Barta bounds for the 1sσ level of CH⁶⁺ at R = 0.25

An electron in ℝ³ has H = −½Δ − 6/r_A − 1/r_B in atomic units, with A and B fixed 0.25 apart. With ξ = (r_A+r_B)/0.25 and η = (r_B−r_A)/0.25, 1sσ is f(ξ)g(η), where f has no node and g has no node. We enclose its energy E without any integral.

Bounds are rounded outwards (lower ones down, upper ones up). Gaps come from the printed bounds.

The atomic ψ = exp(−6r_A) has Hψ/ψ = −18 − 1/r_B, which has no floor. With both cusps, exp(−6r_A − r_B) has Hψ/ψ = −37/2 − 6cos θ, where AB subtends θ at the electron, so −49/2 ≤ E ≤ −25/2.

For E = −32p², 2r_Ar_B(H−E) acts on fg as the sum of
X = −(ξ²−1)∂² − 2ξ∂ + p²(ξ²−1) − 1.75ξ and Y = −(1−η²)∂² + 2η∂ + p²(1−η²) − 1.25η.
X's lowest eigenvalue α and Y's lowest β grow with p and cancel at 1sσ, so α + β ≥ 0 at some p proves E ≥ −32p². By Barta's inequality they lie within the ranges of Xf/f and Yg/g for positive trial functions.

From below, take p = 0.83, t = (ξ−1)/(ξ+1) in [0,1), and f = (ξ+1)^(0.06) e^(−0.83ξ). Then Xf/f has the term (1.66×1.06 − 1.75)ξ ≥ 0.0096, and the rest is −0.1596 − 0.0036t, which runs from −0.1596 at t = 0 to −0.1632 at 1. Adding the ξ term's 0.0096, α ≥ −0.154.
Put g = exp(∫v dη) with v = 0.63 + 0.09η. Then Yg/g = 0.6889 − 1.25η − 0.6889η² − (1−η²)(0.4869 + 0.1134η + 0.0081η²) + 2η(0.63 + 0.09η)
= 0.202 − 0.1034η − 0.0301η² + 0.1134η³ + 0.0081η⁴,
whose turning and end values are 0.1700 at η = −1, 0.2326 at −0.48, 0.1545 at 0.63 and 0.1900 at 1. So β ≥ 0.154, α + β ≥ 0, and E ≥ −32(0.83)² ≥ −22.05. Here and below, coefficients are shown rounded, but each step and value uses the exact ones.

From above, take p = 0.819, and f = (ξ+1)^(0.068) e^(−0.819ξ)h(t). Then Xf/f has the term (1.638×1.068 − 1.75)ξ ≤ −0.000616, and the rest is −0.1794 − 0.0046t − [t(1−t)²h″ + (1 − 5.14t + 0.864t²)h′]/h. Put h = exp(∫v dt) with v = 0.001. That makes the rest
−0.1804 + 0.0005t − 0.0009t² − (1×10⁻⁶)t³,
whose turning and end values are −0.1804 at t = 0, −0.1803 at 0.30 and −0.1807 at 1. Adding the ξ term's −0.000616, α ≤ −0.180.
Put g = exp(∫v dη) with v = 0.666 + 0.049η. Then Yg/g = 0.6708 − 1.25η − 0.6708η² − (1−η²)(0.4926 + 0.0653η + 0.0024η²) + 2η(0.666 + 0.049η)
= 0.1782 + 0.0167η − 0.0826η² + 0.0653η³ + 0.0024η⁴,
whose turning and end values are 0.0160 at η = −1, 0.1791 at 0.12, 0.1724 at 0.70 and 0.1800 at 1. So β ≤ 0.180, α + β ≤ 0, and E ≤ −32(0.819)² ≤ −21.46.

At p = 0.83, β's floor 0.154 becomes −1.07 without the coefficient 0.63 and −0.01 without the coefficient 0.09. Without (ξ+1)^(0.06), Xf/f would fall like −0.09ξ and give no bound.

Tuning p and the polynomials in the two exponents, of the listed degrees in t and η, gives these bounds on E. It starts from a fit to the finite-difference results below. The slack is how far the floors lie under α and β at the true p.
degrees | lower | upper | gap/(−E) | slack under α, β | time
0, 0 | −61.4 | −9.6 | 240% | 0.003, 1 | 6 ms
0, 1 | −24.6 | −21.1 | 16% | 0.003, 0.2 | 60 ms
1, 2 | −21.90 | −21.48 | 1.9% | 0.0001, 0.02 | 0.1 s
1, 3 | −21.659 | −21.603 | 0.26% | 0.0001, 0.003 | 0.1 s
2, 4 | −21.6252 | −21.6218 | 0.016% | 4×10⁻⁶, 0.0001 | 0.1 s
3, 6 | −21.62351 | −21.62339 | 0.00055% | <10⁻⁶, 4×10⁻⁶ | 0.2 s
4, 8 | −21.6234519 | −21.6234510 | 4.2×10⁻⁶% | <10⁻⁶, <10⁻⁶ | 0.2 s

Finite differences, uncertified, give E ≈ −21.6235 and α = −β ≈ −0.1712. At degree 2, the best Yg/g touches its floor at −1.00 (weight 0.16) and 0.62 (weight 0.84), the weights being the Lagrange multipliers of the search for the highest floor. As a distribution these have ⟨η⟩ = 0.36 and ⟨η²⟩ = 0.48, against the true 0.40 and 0.41.